Moment hierarchy for the spin-1/2 XY model on the breathing kagome lattice, J = (1, 0.8)

Spins 1/2 with Pauli matrices X, Y, Z sit on the infinite breathing kagome lattice. Its 2D cell has three sites (A1 to A3), and A2(1,−1) is A2 shifted by (1,−1) cells. Each cell's six bonds form two symmetry classes:
class 1, J₁ = 1: A1–A2, A1–A3, A2–A3 (making triangles)
class 2, J₂ = 0.8: A1–A2(1,−1), A1–A3(0,−1), A2–A3(−1,0) (making triangles)
H = Σ J (XᵢXⱼ + YᵢYⱼ) counts each bond once. Bound the ground-state energy per site, e.

Bounds and proved ranges are rounded outwards (lower ends down, upper ends up), and a tiny safety margin can shift even round values. Gaps and percentages come from the printed numbers.

Let t₁, t₂ be the means of ⟨XX + YY⟩ over each class. Then e = t₁ + 0.8 t₂. Averaged over spin rotations about z, a bond has ⟨XX⟩ = ⟨YY⟩ = t/2. One bond splits into blocks with ZZ = −1 and 1, with levels −2, 2, 0 in class 1; −1.6, 1.6, 0 in class 2. Term by term, e ≥ −2 − 1.6 = −3.6000.

Any state bounds e from above. These repeat a unit along the given cell vectors, perhaps with commuting or disjoint gates on top, so that interval arithmetic can evaluate them on the infinite lattice.
optimized unit | repeated by | e ≤
three unentangled spins | (1,0) (0,1) | −0.9 + 10⁻⁶
three spins with 6 commuting gates exp(−iθSᶻSᶻ), one a bond, in local axes | (1,0) (0,1) | −0.9864
one 15-site cluster | (2,−3) (1,1) | −1.0355
one 15-site cluster joined by four 3-site gates | (2,−3) (1,1) | −1.0450

The matrix ⟨P†Q⟩ over any list of operators is positive semidefinite in every state. A ground state averaged over symmetries keeps its energy, so entries can be equated under translations and 6 point operations, and many vanish or coincide by spin symmetries and time reversal. Optimizing over the remaining entries, or moments, is a semidefinite program, whose dual certificate is verified in interval arithmetic. The list is centred on A1, with 1 included, and reach is the sum of an operator's sites' distances from the centre, in bonds. For example, with A1, A2, A3(0,−1), A3 as sites 0 to 3, the matrix's real part includes
P \ Q | X₀ | X₁ | X₂ | iZ₀Y₂ | iZ₀Y₃
X₀ | 1 | (1/2)t₁ | (1/2)t₂ | (1/2)t₂ | (1/2)t₁
X₁ | (1/2)t₁ | 1 | ⟨X₁X₂⟩ | 0 | 0
X₂ | (1/2)t₂ | ⟨X₁X₂⟩ | 1 | −⟨Z₀Z₂⟩ | 0
iZ₀Y₂ | (1/2)t₂ | 0 | −⟨Z₀Z₂⟩ | 1 | ⟨Y₂Y₃⟩
iZ₀Y₃ | (1/2)t₁ | 0 | 0 | ⟨Y₂Y₃⟩ | 1

rung | operators added (how many) | moments | e ≥ | relative gap to −1.0450 | uncertified t₁, t₂ | seconds
1 | X, Y, Z to reach 1 (15); H's own bond strings to reach 1 (8) | 8 | −1.4097 | 35% | −0.82, −0.74 | <0.1
2 | X, Y, Z to reach 3 (81); H's own bond strings to reach 6 (88) | 218 | −1.2001 | 15% | −0.67, −0.67 | 0.1
3 | other Pauli strings on bonds to reach 4 (126) | 507 | −1.2001 | 15% | −0.67, −0.67 | 0.3
4 | products of spins two steps apart to reach 2 (108) | 1128 | −1.1899 | 14% | −0.66, −0.66 | 1
5 | three-spin products to reach 2 (162) | 1331 | −1.1584 | 11% | −0.65, −0.64 | 2
6 | H's own bond strings to reach 7 (128); products of spins two steps apart to reach 3 (180); three-spin products to reach 5 (702) | 6915 | −1.1417 | 9.3% | −0.64, −0.63 | 68
Three-spin products live on connected triples.

Starting from rung 5's −1.1584, each group of operators is either dropped or extended by one shell, and the extensions' gains were used to choose rung 6:
operators | e ≥ if dropped | next reach (how many) | moments | e ≥ if extended
X, Y, Z | −1.1610 | 4 (135) | 1847 | −1.1584
H's own bond strings | −1.1612 | 7 (128) | 1589 | −1.1577
other Pauli strings on bonds | −1.1676 | 5 (238) | 1931 | −1.1554
products of spins two steps apart | −1.1604 | 3 (180) | 1849 | −1.1548
three-spin products | −1.1899 | 3 (378) | 1551 | −1.1525
Dropping three-spin products costs most, 0.0315 or 28% of that rung's gap. Of the extensions that were run, that of three-spin products gains most, 0.0059 or 5.2% of that rung's gap.

Rung 6 raises the −3.6000 found by hand to −1.1417, with a separate certificate that isn't printed. So −1.1417 ≤ e ≤ −1.0450, which is 0.1450 to 0.2417 below the unentangled state's −0.9. Diagonalizing 12 sites with periods (2,−2) (1,1) gives an uncertified −1.1125. Minimizing and maximizing a mean under rung 5 and e ≤ −1.0450 bounds it too.
symmetry-averaged mean | rung 6, uncertified | best trial state | proved range
t₁ | −0.639 | −0.600 | −0.667 to −0.511
t₂ | −0.628 | −0.557 | −0.667 to −0.472
XX on A1–A2(1,0) (2 steps) | 0.052 | not run | −0.291 to 0.515
XX on A1–A1(0,1) (2 steps) | 0.053 | not run | −0.294 to 0.514
XX on A1–A1(1,0) (3 steps) | −0.098 | not run | −0.725 to 0.666
XX on A1–A2(−1,0) (3 steps) | 0.030 | not run | −0.389 to 0.408
XX on A1–A1(1,1) (4 steps) | 0.106 | not run | not run

At other values of J₂, rung 5 and a state with commuting gates, its repeating unit and angles chosen afresh for each row, give these bounds, beside the rung's uncertified means:
J₂ | e ≥ | e ≤ | relative gap | t₁ | t₂ | XX on A1–A2(1,0)
0.2 | −0.7827 | −0.7215 | 8.5% | −0.66 | −0.60 | 0.06
0.4 | −0.9054 | −0.7964 | 14% | −0.66 | −0.62 | 0.06
0.6 | −1.0311 | −0.8864 | 16% | −0.65 | −0.63 | 0.06
1 | −1.2867 | −1.0930 | 18% | −0.64 | −0.64 | 0.06
1.2 | −1.4157 | −1.2045 | 18% | −0.64 | −0.65 | 0.06
1.6 | −1.6751 | −1.4376 | 17% | −0.63 | −0.65 | 0.06